Quantum free energy of a sextic oscillator at T = 1

With ħ and Boltzmann's constant 1, H = p²/2 + V on the whole line, and V = (1/10)x⁶. Bound F = −T ln Z, where Z = tr e^(−H/T).

Bounds are rounded outwards (lower ones down, upper ones up), and the gaps between them come from the printed numbers, unless stated otherwise.

Take a Gaussian state centred at 0 with variances 1/2 in x and 5/4 in p. By Wick, ⟨x⁶⟩ = 15/8, so ⟨H⟩ = 5/8 + 3/16 = 13/16. The variances' product is (n + ½)² = 5/8, and that Bose occupation n gives the entropy S = (n + 1)ln(n + 1) − n ln n ≈ 0.6883. Any state has ⟨H⟩ − TS ≥ F (Gibbs–Bogoliubov), so F ≤ 0.1242.

Oscillator states |n⟩ of frequency 3/2 have ⟨H⟩ = (2/27)n³ + (1/9)n² + (97/108)n + 31/72, whose lowest values are 0.431, 1.514, 3.264, 6.125, 10.542. By Peierls's inequality their Boltzmann factors sum to at most Z, so all those with n ≤ 39 together give F ≤ 0.0936.

From below, V = (15/32)x² − 25/64 + P with P = ((1/10)x² + 1/4)(x² − 5/4)² ≥ 0. Dropping P lowers every level, and leaves a harmonic well with floor −25/64 and ω² = 15/16. The floor plus T ln(2 sinh(ω/2T)), about −0.39063 + 0.00649, gives F ≥ −0.3842.

Golden–Thompson, tr e^(A+B) ≤ tr e^A e^B, puts F above its classical value: Z ≤ √(T/2π) ∫e^(−V/T). The first factor is 0.39894, and interval arithmetic puts the integral at most 2.7235, so F ≥ −0.0830. Keeping ω²x²/2 with the kinetic energy, for ω = 4/3, Mehler's kernel gives Z ≤ √(ω/(2π sinh(ω/T))) ∫exp((κx² − V)/T) with κ = ω²/2 − Tω tanh(ω/2T) ≈ 0.1118. The first factor is 0.34674, and with κ unrounded the integral is at most 2.9496, so F ≥ −0.0225.

Jensen's inequality for paths about their centroid (Feynman–Hibbs) smears V with variance 1/(12T) = 1/12 into (1/10)x⁶ + (1/8)x⁴ + (1/32)x² + 1/1152. The same formula then bounds Z from below, with an integral of at least 2.4159, so F ≤ 0.0369. Binding paths to their centroid with frequency ω = 3/2 (Feynman–Kleinert) cuts the variance to v = (T/ω²)(u coth u − 1) ≈ 0.08036683, where u = ω/2T, and adds T ln(sinh u/u) − ω²v/2 ≈ 0.0016397. The potential is then about 0.1x⁶ + 0.1206x⁴ + 0.02906x² + 0.002418. Unrounded, it gives an integral of at least 2.4225, so F ≤ 0.0342.

Another split, picked for its gap in a larger basis, is V = (147/40)x² − 343/40 + P with P = ((1/10)x² + 7/10)(x² − 7/2)². Now keep P, and let Π project on the harmonic well's lowest states. The levels of ΠHΠ bound F from above. Replacing P by the smaller PΠ(ΠPΠ)⁻¹ΠP (Bazley–Fox) bounds it from below, and changes only finitely many harmonic levels, so the rest sum exactly. Gaps are relative to the estimated mean energy above V's minimum, Δ ≈ 0.809.
states | F ≥ | F ≤ | gap/Δ | time
2 | −2.169 | 0.470 | 326% | <0.01 s
4 | −0.065 | 0.108 | 21% | <0.01 s
6 | 0.0267 | 0.0329 | 0.77% | <0.01 s
8 | 0.0277 | 0.0302 | 0.31% | <0.01 s
12 | 0.028338 | 0.028427 | 0.011% | <0.01 s
16 | 0.0283581 | 0.0283624 | 0.00053% | <0.01 s
24 | 0.0283588 | 0.0283589 | 1.2×10⁻⁵% | <0.01 s
With 8 states the first levels lie in [0.3825, 0.3835], [1.450, 1.453], [3.02, 3.05], [4.98, 5.03], [7.22, 7.33]. With the first split, 12 states would leave an unrounded gap of 0.73% of Δ. That split's harmonic bound beats the first row's lower bound.

These are the bounds on F over a range of temperatures, with each simple method's parameters chosen anew.
T | harmonic: F ≥ | classical: F ≥ | Mehler: F ≥ | 24 states | Gaussian: F ≤ | Peierls: F ≤ | Hibbs: F ≤ | Kleinert: F ≤
4 | −5.370 | −4.029 | −3.991 | [−3.956, −3.955] | −3.507 | −3.717 | −3.954 | −3.954
2 | −1.734 | −1.091 | −1.042 | [−1.000, −0.999] | −0.784 | −0.876 | −0.996 | −0.997
1 | −0.385 | −0.083 | −0.023 | [0.028, 0.029] | 0.125 | 0.094 | 0.037 | 0.035
1/2 | 0.067 | 0.189 | 0.269 | [0.324, 0.325] | 0.368 | 0.364 | 0.348 | 0.338
1/4 | 0.185 | 0.210 | 0.311 | [0.379, 0.380] | 0.407 | 0.407 | 0.449 | 0.400